Metropolis dynamics of a binary source with two bits of memory

A doubly infinite stationary sequence of bits continues with a 1 after 00, 01, 10 and 11 with probabilities 1/3, 2/3, 2/3 and 1/3. Each site flips at the rate min(1, new probability/old probability). Bound the generator's gap Δ in equilibrium.

All bounds are rounded outwards (lower ones down, upper ones up). The percentage width comes from the printed bounds, as does the percentage after “at least”, which is rounded down.

Minus the generator is H = Σhᵢ, where hᵢ flips site i (the dot), and is a projector times the sum g of its two rates:
context | 0 → 1 | 1 → 0 | g
00·00 11·11 | 1/8 | 1 | 9/8
00·01 00·11 01·11 10·00 11·00 11·10 | 1/2 | 1 | 3/2
00·10 01·00 01·10 10·01 10·11 11·01 | 1 | 1/2 | 3/2
01·01 10·10 | 1 | 1/8 | 9/8

Path coupling gives Δ ≥ κ if a one-site difference between two copies always heals faster, by κ, than it spreads. It spreads to a neighbour at the difference of that neighbour's two flip rates. The worst contexts, one for each net rate:
context | healing rate | spreading rates at offsets −2,−1,1,2 | net
0000·0011 | 9/8 | 3/8, 7/8, 1/2, 1/2 | −9/8
0001·0111 | 9/8 | 1/2, 1/2, 7/8, 1/2 | −5/4
0000·0000 | 9/8 | 3/8, 7/8, 7/8, 3/8 | −11/8
0000·0001 | 9/8 | 3/8, 7/8, 7/8, 1/2 | −3/2
0011·1100 | 9/8 | 1/2, 7/8, 7/8, 1/2 | −13/8
So it fails.

On 2 free sites (in parentheses) between fixed ones, the nonzero blocks of H are
00(00,01,10,11)00 (and 3 more with this spectrum): [[2,−1,−1,0], [−8,16,0,−8], [−8,0,16,−8], [0,−4,−4,8]]/8, characteristic polynomial x(x − 2)(4x² − 13x + 6), eigenvalues 0, (13 − √73)/8, 2, (13 + √73)/8
00(00,01,10,11)01 (and 3 more with this spectrum): [[5,−4,−1,0], [−8,16,0,−8], [−8,0,16,−8], [0,−4,−1,5]]/8, eigenvalues 0, 5/8, 2, 21/8
00(00,01,10,11)10 (and 7 more with this spectrum): [[3,−2,−1,0], [−1,2,0,−1], [−2,0,4,−2], [0,−2,−1,3]]/2, eigenvalues 0, 3/2 (×2), 3

On 3 free sites, the slowest blocks of H are
00(000,001,010,011,100,101,110,111)00 (and 3 more with this spectrum): [[3,−1,−1,0,−1,0,0,0], [−8,20,0,−8,0,−4,0,0], [−8,0,24,−8,0,0,−8,0], [0,−4,−4,12,0,0,0,−4], [−8,0,0,0,20,−4,−8,0], [0,−8,0,0,−8,24,0,−8], [0,0,−4,0,−4,0,12,−4], [0,0,0,−8,0,−4,−8,20]]/8, characteristic polynomial x(4x² − 16x + 13)(64x⁵ − 824x⁴ + 3972x³ − 8774x² + 8509x − 2574), eigenvalues 0, 0.530, (4 − √3)/2, 1.94, 2.61, …
00(000,001,010,011,100,101,110,111)01 (and 7 more with this spectrum): [[6,−4,−1,0,−1,0,0,0], [−8,20,0,−8,0,−4,0,0], [−8,0,24,−8,0,0,−8,0], [0,−4,−1,9,0,0,0,−4], [−8,0,0,0,24,−8,−8,0], [0,−8,0,0,−4,20,0,−8], [0,0,−4,0,−4,0,16,−8], [0,0,0,−8,0,−4,−4,16]]/8, eigenvalues 0, 0.655, 1.23, 1.87, 2.49, …

A short certificate, checked exactly, is M = 0.5{h₁,h₂} + 0.5{h₂,h₃} + {h₁,h₃} + ΣᵢΣ_P aᵢ(P) g(P) Pᵢ ≥ 0, where h = Σg(P) P, with one projector P for each context:
context | g | a₁, a₂, a₃ | g − Σa
00·00, 11·11 | 9/8 | 0.25, 0.4, 0.26 | 0.215
00·01 | 3/2 | 0, 0.85, 0.44 | 0.21
00·10, 01·11, 11·01 | 3/2 | 0.4, 0.85, 0.04 | 0.21
00·11 | 3/2 | 0.85, −0.4, 0.84 | 0.21
01·00 | 3/2 | 0, 0.8, 0.49 | 0.21
01·01, 10·10 | 9/8 | 0.26, 0.4, 0.25 | 0.215
01·10, 10·01, 11·00 | 3/2 | 0.8, −0.4, 0.89 | 0.21
10·00 | 3/2 | 0.4, 0.8, 0.09 | 0.21
10·11, 11·10 | 3/2 | 0.05, 0.85, 0.39 | 0.21
The anticommutators have total weight 1 at each distance up to 2, as in H², and farther terms commute and have products ≥ 0. So the translates of M add up to at most H² − 0.21H, and Δ ≥ 0.21.

The transfer matrix on 00, 01, 10, 11 is [[2,1,0,0], [0,0,1,2], [1,2,0,0], [0,0,2,1]]/3. From (x − 1)(9x³ − 1) = 0 its top eigenvalue is 1, with eigenvector (1, 1, 1, 1). So P(000) = 1/6, P(001) = 1/12, P(010) = 1/12, P(011) = 1/6, P(100) = 1/12, P(101) = 1/6, P(110) = 1/6, P(111) = 1/12.

Upper bounds. A test function Σₓe^(ikx)uₓ gives Δ ≤ f/S, its Dirichlet form over its variance, per site. Below, [w] is 1 where the string w occurs and 0 elsewhere. For u = [00] at k = 0, f sums probability × rate × |change|² over one direction of each move that contributes: 00(1→0)0 1/36 × 1 × 4; 00(1→0)10 1/27 × 1/2 × 1; 00(1→0)11 1/54 × 1 × 1; 10(1→0)00 1/54 × 1 × 4; 10(1→0)01 1/27 × 1/2 × 4; 10(1→0)10 2/27 × 1/8 × 1; 10(1→0)11 1/27 × 1/2 × 1; 01(1→0)00 1/27 × 1/2 × 1; 01(1→0)01 2/27 × 1/8 × 1; 11(1→0)00 1/54 × 1 × 1; 11(1→0)01 1/27 × 1/2 × 1. S is the Fourier sum of the covariances at all distances. The best few distinct bounds from each length of string, with k the best multiple of π/2 or π/3 for each u:
u | mean | covariance at distance 0, 1, … | k | S | f | Δ ≤
[0] | 1/2 | 1/4, 0, 0 | 0 | 5/16 | 7/27 | 112/135
[00] | 1/4 | 3/16, 5/48, 7/144 | 0 | 37/64 | 7/18 | 224/333
[11] | 1/4 | 3/16, 1/48, −5/144 | 2π/3 | 1/4 | 7/36 | 7/9
[000] | 1/6 | 5/36, 1/12, 5/108 | 0 | 23/48 | 35/108 | 140/207
[101] | 1/6 | 5/36, −1/36, 1/108 | 2π/3 | 5/24 | 19/108 | 38/45
[0000] | 1/9 | 8/81, 5/81, 1/27, 5/243 | 0 | 121/324 | 65/243 | 260/363
Optimizing u on 3, 4, 5, 7, 9 sites (4, 8, 16, 64, 256 parameters, 0.5 s) gives Δ ≤ 0.605, 0.580, 0.574, 0.570, 0.570 at k = 0.

Lower bounds. Let εₘ be the least nonzero level of m consecutive terms with the worst fixed boundary. Terms more than 2 apart commute, so their products are ≥ 0, and ‖h‖ ≤ 3/2. Squaring the block and adding its translates, as Knabe did, then gives Δ ≥ (mεₘ − 2² × 3/2)/(m − 2), which no length below makes positive. More flexibly, a semidefinite program makes Σᵢⱼhᵢhⱼ/(m − |i − j|) − γΣhᵢ/m + Y⊗1 − 1⊗Y ≥ 0 on the block, where Y acts on the excited states of m − 1 terms, within each class of strings that they connect. Over all translates Y cancels and only distant products are missing, so H² ≥ γH and Δ ≥ γ.
m | largest matrix | εₘ ≥ | that boundary | unknowns in Y | γ | seconds
3 | 8 | 0.5299 | 00…00 | 96 | 0.402 | 0.08
4 | 16 | 0.5237 | 00…00 | 448 | 0.472 | 0.2
5 | 32 | 0.5079 | 00…00 | 1920 | 0.526 | 2
6 | 64 | 0.5152 | 00…00 | 7936 | 0.553 | 88
7 | 128 | 0.5233 | 00…00 | – | not run | 0.2
8 | 256 | 0.5248 | 00…00 | – | not run | 0.8

What mattered at m = 5. Each version of that inequality is limited by a worst block state (uncertified), whose products at distance 0, 1, … add up to about the best γ, in units of its energy. With Y = 0 it has 16, 26, 16, 26, 16% of its energy on successive terms (averaged over degenerate states), whereas Y forces equal shares.
version | % of its energy in the leading contexts | products by distance | γ
Y = 0 | 00·00: 13, 01·01: 13, 10·10: 13, 11·11: 13, the rest: 50 (100% in all before rounding) | 1.312, −0.784, −0.284, 0.018, 0.004 | 0.265
no products beyond distance 2 | 00·00: 14, 01·01: 14, 10·10: 14, 11·11: 14, the rest: 44 | 1.289, −0.659, −0.206 | 0.423
full | 00·00: 10, 01·01: 10, 10·10: 10, 11·11: 10, the rest: 59 (100% in all before rounding) | 1.346, −0.572, −0.304, 0.038, 0.019 | 0.526

So 0.553 ≤ Δ ≤ 0.570, a width of 3.0% of the upper bound. The level ε₈ ≤ 0.5249, with 8, 14, 11, 17, 17, 11, 14, 8% of its energy on successive terms (averaged over its degenerate states), lies at least 5.0% below Δ: the ends put it inside the bulk gap.